Lower bounds from smaller clusters, for charges (−1, −1, −1, +4, −1) of masses (5, 3, 3, 2, 1)

Five point charges move in continuous three-dimensional space, with H = Σ pᵢ²/2mᵢ + Σᵢ<ⱼ qᵢqⱼ/rᵢⱼ and ħ = 1. Particles 1 to 5 have charges −1, −1, −1, +4, −1 and masses 5, 3, 3, 2, 1. E is the bottom of the spectrum, at zero total momentum, with identical particles symmetric in space. Labels such as 14 name groups of particles. Bound E by splitting H.

Bounds are rounded outwards (lower ones down, upper ones up). Gaps, and percentages of them, come from the printed numbers.

If H is split into pieces, E is at least the sum of their ground energies. An attraction −g/r with kinetic energy νk²/2, where the momentum k is conjugate to the separation, has the ground energy −g²/(2ν). An isolated pair has ν = 1/mᵢ + 1/mⱼ:
attracting pairs | g | ν | energy alone
14 | 4 | 0.7 | −80/7
24, 34 | 4 | 5/6 | −9.6
45 | 4 | 1.5 | −16/3

Drop the repulsions (12, 13, 15, 23, 25, 35) and divide each particle's kinetic energy equally among its attractions. Rounded down, the pairs get ν₁₄ = 0.325; ν₂₄ = ν₃₄ = 11/24; ν₄₅ = 1.125, so E ≥ −½[16/0.325 + 2 × 16/(11/24) + 16/1.125] ≥ −66.636. Better, particle 4 gives 0.51 to 14, 0.24 to 24 and 0.25 to 34. Then ν₁₄ = 0.455; ν₂₄ = 0.4533; ν₃₄ = 11/24; ν₄₅ = 1, and E ≥ −½[16/0.455 + 16/0.4533 + 16/(11/24) + 16/1] ≥ −60.686.

At zero total momentum p₁ can be eliminated, and any combination Σcₙpₙ with cⱼ − cᵢ = 1 (and c₁ = 0) is conjugate to the separation of i and j. A semidefinite program picks
k₁₄ = 0.593p₂ + 0.593p₃ + p₄ + 0.554p₅, ν₁₄ = 0.57
k₂₄ = −0.704p₂ + 0.001p₃ + 0.296p₄ − 0.027p₅, ν₂₄ = 0.669
k₃₄ = 0.001p₂ − 0.704p₃ + 0.296p₄ − 0.027p₅, ν₃₄ = 0.669
k₄₅ = −0.001p₂ − 0.001p₃ − 0.094p₄ + 0.906p₅, ν₄₅ = 1.245
To three decimals, Σνk² is 0.532p₂² + 0.532p₃² + 0.698p₄² + 1.198p₅² + 0.399p₂·p₃ + 0.398p₂·p₄ + 0.398p₂·p₅ + 0.398p₃·p₄ + 0.398p₃·p₅ + 0.398p₄·p₅, and twice the kinetic energy is 0.533p₂² + 0.533p₃² + 0.7p₄² + 1.2p₅² + 0.4p₂·p₃ + 0.4p₂·p₄ + 0.4p₂·p₅ + 0.4p₃·p₄ + 0.4p₃·p₅ + 0.4p₄·p₅. Unrounded, the latter minus the former is positive semidefinite. So E ≥ −½[16/0.57 + 2 × 16/0.669 + 16/1.245] ≥ −44.378.

A triple can also keep part of a repulsion. Each takes a positive part of the kinetic form, which fixes its three ν (rounded here, with their shares of the isolated values; the rest of each is spent in triples that lack that pair). Its energy is at least inf (hφ)/φ for its Hamiltonian h and any φ > 0 (Barta). Here log φ is a polynomial of 255 terms in compactified distances, and Bernstein expansions verify the infimum. With optimized shares:
124 (and likewise 134): potential −1.68/r₁₄ − 1.76/r₂₄ + 1/r₁₂, with ν₁₄ = 0.2767 (40%), ν₂₄ = 0.3404 (41%), ν₁₂ = 0.1364 (26%). Its pair 14 alone would have −5.100, and the triple is above −7.0901.
145: potential −0.64/r₁₄ − 1.32/r₄₅ + 1/r₁₅, with ν₁₄ = 0.1059 (15%), ν₄₅ = 0.4060 (27%), ν₁₅ = 0.2563 (21%). Its pair 45 alone would have −2.146, and the triple is above −2.1850.
234: potential −1.56/r₂₄ − 1.56/r₃₄ + 1/r₂₃, with ν₂₄ = 0.2977 (36%), ν₃₄ = 0.2977 (36%), ν₂₃ = 0.1618 (24%). Its pair 24 alone would have −4.087, and the triple is above −5.6315.
245 (and likewise 345): potential −0.68/r₂₄ − 1.34/r₄₅ + 1/r₂₅, with ν₂₄ = 0.1360 (16%), ν₄₅ = 0.4631 (31%), ν₂₅ = 0.3220 (24%). Its pair 45 alone would have −1.939, and the triple is above −1.9503.
So E ≥ −2 × 7.0901 − 2.1850 − 5.6315 − 2 × 1.9503 ≥ −25.898.

From above, 300 correlated Gaussians give E ≤ −24.982, in ball arithmetic. Relative to that energy:
pieces | E ≥ | gap | seconds
pairs, equal shares | −66.636 | 167% | –
pairs, tuned shares | −60.686 | 143% | –
pairs, mixed momenta | −44.378 | 78% | 0.04
triples | −25.898 | 3.7% | 96
Thus −25.898 ≤ E ≤ −24.982, from the row for triples. Triples close 95% of the gap that pairs leave.

The rest is uncertified. The triples' own trial energies add up to −25.811, so up to about 9.5% of their gap comes from bounding them, and the rest from the splitting. With the repulsions dropped, the best triples would give about −43.6. In the Gaussian state the repulsion is 6.88 (12, 13), 1.16 (15), 2.95 (23) and 2.22 (25, 35), or 68% of the pairs' gap of 19.396. Each triple's mean in that state exceeds its bound. The last column is the loss, relative to |E|, of the best splitting without that triple and its copies.
triple | mean | excess, over all copies | loss without it
124 (×2) | −6.8878 | 0.4046 | 32%
145 | −2.0794 | 0.1056 | 6.4%
234 | −5.4262 | 0.2053 | 13%
245 (×2) | −1.8504 | 0.1998 | 13%

The relaxations' optimal ⟨1/r⟩, beside the Gaussian state's:
pairs | coupling | pairs' optimum | triples' optimum | Gaussians
12, 13 | +1 | dropped | 3.2 | 3.44
14 | −4 | 7.02 | 5.7 | 5.67
15 | +1 | dropped | 1.2 | 1.16
23 | +1 | dropped | 2.7 | 2.95
24, 34 | −4 | 5.98 | 4.5 | 4.44
25, 35 | +1 | dropped | 1.1 | 1.11
45 | −4 | 3.21 | 1.5 | 1.23